Testing the largest local energy for a sech-type well on the line

(a) A particle on the line has H = −d²/dx² + V with V = −4 sech⁶x (ħ²/2m = 1). E₀ is its lowest energy. The ground state has no node, so work among even states. Put y = sech²x ∈ (0, 1], so that y′ = −2y tanh x, tanh²x = 1 − y and V = −4y³. Let φ > 0 have −φ′/φ = W, where W = −2 tanh x. Prove or refute the claim E₀ ≤ sup Hφ/φ.
(b) As in (a), with V = −12 sech⁶x (which becomes −12y³) and W = (−4 − y/2) tanh x.
(c) As in (a), with V = −36 sech⁶x (which becomes −36y³) and W = (4 + 2y) tanh x.

Bounds are rounded outwards (lower ones down, upper ones up). Gaps and percentages come from the rounded numbers as printed.

(a) The local energy is U = Hφ/φ = V + W′ − W². Here
  W′ = −2y and W² = 4 − 4y
  U = −4 + 2y − 4y³
  −31/9 − U = 5/9 − 2y + 4y³ = 4y(y − 2/5)² + (16/5)(y − 5/12)² + 2y/75 ≥ 0
so sup U ≤ −31/9 < −3.444. That would bound E₀ if φ were a trial state, but it is not normalizable.

The other half of Barta's inequality, E₀ ≥ inf U, holds for any other W too, and needs no decay. With W = ay tanh x, U = −2ay + (3a − a²)y² + (a² − 4)y³, and inf U is largest near a = 2.12. For W = 2y tanh x,
  W′ = 6y² − 4y and W² = 4y² − 4y³
  U = 2y² − 4y
  U + 2 = 2 − 4y + 2y² = 2(1 − y)² ≥ 0
so E₀ ≥ −2. That exceeds −31/9, so the claim is false.

Upper bound. The state ψ = (sech x)^a has ⟨yⁿ⁺¹⟩/⟨yⁿ⟩ = 2(a + n)/(2a + 2n + 1), and kinetic energy a²/(2a + 1). So ⟨H⟩ = a²/(2a + 1) − 32a(a + 1)(a + 2)/((2a + 1)(2a + 3)(2a + 5)), which has a minimum near a = 1.82, and a = 2 gives E₀ ≤ 4/5 − 256/105 = −172/105 < −1.638.

So −2.000 ≤ E₀ ≤ −1.638, a gap of 22% of the binding energy. Numerically (uncertified) E₀ ≈ −1.6578. On the same scale the lower bound misses it by 21%, and the upper by 1.2%.

(b) Here
  W′ = −3y − 3y²/2 and W² = 16 − 12y − 15y²/4 − y³/4
  U = −16 + 9y + 9y²/4 − 47y³/4
  −307/25 − U = 93/25 − 9y − 9y²/4 + 47y³/4 = (y − 3/5)²(4317/640 + 47y/4) + (3267/640)(y − 83/165)² ≥ 0
so sup U ≤ −307/25 = −12.28. That would bound E₀ if φ were a trial state, but it is not normalizable.

With W = ay tanh x, U = −2ay + (3a − a²)y² + (a² − 12)y³, and inf U is largest near a = 4.58. For W = (9y/2) tanh x,
  W′ = 27y²/2 − 9y and W² = 81y²/4 − 81y³/4
  U = −9y − 27y²/4 + 33y³/4
  U + 61/8 = 61/8 − 9y − 27y²/4 + 33y³/4 = (y − 11/12)²(67/8 + 33y/4) + (677/1152 − 37y/64) ≥ 0
so E₀ ≥ −61/8 = −7.625. That exceeds −307/25, so the claim is false.

Upper bound. The state ψ = (sech x)^a has ⟨yⁿ⁺¹⟩/⟨yⁿ⟩ = 2(a + n)/(2a + 2n + 1), and kinetic energy a²/(2a + 1). So ⟨H⟩ = a²/(2a + 1) − 96a(a + 1)(a + 2)/((2a + 1)(2a + 3)(2a + 5)), which has a minimum near a = 4.18, and a = 4 gives E₀ ≤ 16/9 − 1280/143 = −9232/1287 < −7.173.

So −7.625 ≤ E₀ ≤ −7.173, a gap of 9.4% of the zero-point energy (4.81). Numerically (uncertified) E₀ ≈ −7.1939. On the same scale the lower bound misses it by 9.0%, and the upper by 0.43%.

(c) Here
  W′ = 6y² and W² = 16 − 12y² − 4y³
  U = −16 + 18y² − 32y³
  −121/8 − U = 7/8 − 18y² + 32y³ = (y − 3/8)²(6 + 32y) + 1/32 ≥ 0
so sup U ≤ −121/8 = −15.125. As W → 4 as x → ∞, φ is normalizable and its energy is an average of U, and the claim is true.

With W = (a + by + ky²) tanh x, U = −a² + (a² − 2ab + a − 2b)y + (2ab − 2ak − b² + 3b − 4k)y² + (2ak + b² − 2bk + 5k − 36)y³ + (2bk − k²)y⁴ + k²y⁵, and inf U is largest near a = 4.88, b = 3.64 and k = 0.651. For W = (73/15 + 11y/3 + 19y²/30) tanh x,
  W′ = −37y/15 + 127y²/15 + 19y³/6 and W² = 5329/225 + 2701y/225 − 402y²/25 − 3367y³/225 − 1273y⁴/300 − 361y⁵/900
  U = −5329/225 − 3256y/225 + 1841y²/75 − 8041y³/450 + 1273y⁴/300 + 361y⁵/900
  U + 161/6 = (1 − y)[(1 − y)[(y − 2/3)²(383789/248400 + 361y/900) + (1485/368)(y − 316/405)²] + 1/180] ≥ 0
so E₀ ≥ −161/6 > −26.8334.

Upper bound. The state ψ = (sech x)^a has ⟨yⁿ⁺¹⟩/⟨yⁿ⟩ = 2(a + n)/(2a + 2n + 1), and kinetic energy a²/(2a + 1). So ⟨H⟩ = a²/(2a + 1) − 288a(a + 1)(a + 2)/((2a + 1)(2a + 3)(2a + 5)), which has a minimum near a = 8.49, and a = 8 gives E₀ ≤ 64/17 − 69120/2261 = −60608/2261 < −26.8058.

So −26.8334 ≤ E₀ ≤ −26.8058, a gap of 0.30% of the zero-point energy (9.17). Numerically (uncertified) E₀ ≈ −26.83190. On the same scale the lower bound misses it by 0.016%, and the upper bounds −15.1250 and −26.8058 by 128% and 0.28%.